A wire network of eight cells at flux 2/5 per square

1 · · · 2 3
1 4 5 6 6 3
7 8 5 5 6 ·

Equal digits mark the unit squares of one cell, and thin wires follow the cells' outlines. With f = 2/5 flux quanta per square, bound the lowest eigenvalue λ of (−i d/ds − a)², where a is the vector potential along a wire and junctions are Kirchhoff. In a superconductor, λ sets the Little–Parks shift of Tc.

Bounds are rounded outwards (lower ones down, upper ones up). Percentages come from the printed bounds.

From the picture's lower left corner, the junctions are at A(5, 3), B(1, 2), C(2, 2), D(3, 2), E(4, 2), F(5, 2), G(0, 1), H(1, 1), I(2, 1), J(5, 1), K(1, 0), L(2, 0), M(4, 0). A ring of length P whose flux is δ from an integer costs at least (2πδ/P)². Share out each wire's kinetic energy among rings:

cells enclosed | wires | P | flux | level | share | share×level ≥
1 | BG BH GH | 6 | 4/5 | π²/225 | 1/2 | 0.0219
2 | AE AF EF | 4 | 2/5 | π²/25 | 1/2 | 0.1973
3 | AF AJ FJ | 6 | 4/5 | π²/225 | 1/2 | 0.0219
8 | HI HK IL KL | 4 | 2/5 | π²/25 | 1/2 | 0.1973
5, 6 | CD CI DE EF FJ IL JM LM | 10 | 12/5 | 4π²/625 | 1/2 | 0.0315
1, 4, 7 | BC BG CI GK HI HK | 10 | 8/5 | 4π²/625 | 1/2 | 0.0315
2, 3, 6 | AE AJ DE DM JM | 12 | 12/5 | π²/225 | 1/2 | 0.0219
4, 5, 7, 8 | BC BH CD DM GH GK KL LM | 12 | 12/5 | π²/225 | 1/2 | 0.0219

No wire's shares may exceed 1 in all, and each wire collects share×level from every ring through it. The phase θ is for later.

wire | cells beside it | ℓ | θ = 2πf∫x dy | share used | cost per probability
AE | 2 | 2 | −16π/5 | 1 | 0.1973 + 0.0219 = 0.2192
AF | 2, 3 | 1 | −4π | 1 | 0.1973 + 0.0219 = 0.2192
AJ | 3 | 4 | −48π/5 | 1 | 0.0219 + 0.0219 = 0.0438
BC | 4 | 1 | 0 | 1 | 0.0315 + 0.0219 = 0.0534
BG | 1 | 4 | 4π/5 | 1 | 0.0219 + 0.0315 = 0.0534
BH | 1, 4 | 1 | −4π/5 | 1 | 0.0219 + 0.0219 = 0.0438
CD | 5 | 1 | 0 | 1 | 0.0315 + 0.0219 = 0.0534
CI | 4, 5 | 1 | −8π/5 | 1 | 0.0315 + 0.0315 = 0.0630
DE | 6 | 1 | 0 | 1 | 0.0315 + 0.0219 = 0.0534
DM | 5, 6 | 3 | −28π/5 | 1 | 0.0219 + 0.0219 = 0.0438
EF | 2, 6 | 1 | 0 | 1 | 0.1973 + 0.0315 = 0.2288
FJ | 3, 6 | 1 | −4π | 1 | 0.0219 + 0.0315 = 0.0534
GH | 1, 7 | 1 | 0 | 1 | 0.0219 + 0.0219 = 0.0438
GK | 7 | 2 | 0 | 1 | 0.0315 + 0.0219 = 0.0534
HI | 4, 8 | 1 | 0 | 1 | 0.1973 + 0.0315 = 0.2288
HK | 7, 8 | 1 | −4π/5 | 1 | 0.1973 + 0.0315 = 0.2288
IL | 5, 8 | 1 | −8π/5 | 1 | 0.1973 + 0.0315 = 0.2288
JM | 6 | 2 | −4π | 1 | 0.0315 + 0.0219 = 0.0534
KL | 8 | 1 | 0 | 1 | 0.1973 + 0.0219 = 0.2192
LM | 5 | 2 | 0 | 1 | 0.0315 + 0.0219 = 0.0534

The cheapest wire bounds the whole, so λ ≥ 0.0438, set by AJ, BH, DM and GH. From above, London's trial state has constant modulus. If its phase winds (1, 0, 1, 0, 1, 1, 0, 1) times around the cells, its loop currents 2πj obey Kirchhoff's equations, with lengths as resistances and winding − flux as the source:

6j₁ − j₄ − j₇ = 1 − 4/5
4j₂ − j₃ − j₆ = −2/5
−j₂ + 6j₃ − j₆ = 1 − 4/5
−j₁ + 4j₄ − j₅ − j₈ = −2/5
−j₄ + 8j₅ − 3j₆ − j₈ = 1 − 6/5
−j₂ − j₃ − 3j₅ + 8j₆ = 1 − 6/5
−j₁ + 4j₇ − j₈ = −2/5
−j₄ − j₅ − j₇ + 4j₈ = 1 − 2/5

Thus j ≈ (0.0071, −0.1123, 0.0055, −0.0842, −0.0436, −0.0547, −0.0733, 0.0997), and Σj×(right side) ≈ 0.18992. Times 4π², over the total length 32, this gives λ ≤ 0.2344. The windings (1, 0, 1, 1, 1, 1, 0, 0) give the next-lowest value, 0.2919.

Solving on each wire gives an exact count. The levels below k² number Σ⌊kℓ/π⌋ plus the negative pivots of the Hermitian matrix with diagonal Σ cot kℓ and off-diagonals −Σexp(iθ)/sin kℓ.

Here every kℓ is below π, so only the pivots count.

k | pivots, A to M | count
0.3664 | 3.82, 5.32, 6.35, 4.50, 4.01, 4.77, 3.57, 5.82, 5.19, 1.37, 4.79, 3.57, 0.00054 | 0
0.3665 | 3.82, 5.32, 6.35, 4.49, 4.00, 4.77, 3.57, 5.82, 5.19, 1.37, 4.79, 3.57, −0.0022 | 1

The count gives 0.134248 ≤ λ ≤ 0.134323. The rings reach 33% of that upper bound, and London's exceeds it by 75%.

The three methods at this and other fields:

flux f | rings' bound, best shares | λ | London's bound | windings
1/20 | 0.0184 | 0.0318 to 0.0319 | 0.0324 | (0, 0, 0, 0, 0, 0, 0, 0)
1/10 | 0.0486 | 0.0861 to 0.0862 | 0.110 | (0, 0, 0, 0, 1, 0, 0, 0)
1/5 | 0.0622 | 0.161 to 0.162 | 0.200 | (1, 0, 0, 0, 1, 1, 0, 0)
3/10 | 0.0519 | 0.124 to 0.125 | 0.189 | (1, 0, 1, 0, 1, 1, 0, 0)
2/5 | 0.0438 | 0.134248 to 0.134323 | 0.235 | (1, 0, 1, 0, 1, 1, 0, 1)
1/2 | 0.0909 | 0.143 to 0.144 | 0.307 | (1, 0, 1, 1, 1, 2, 1, 0)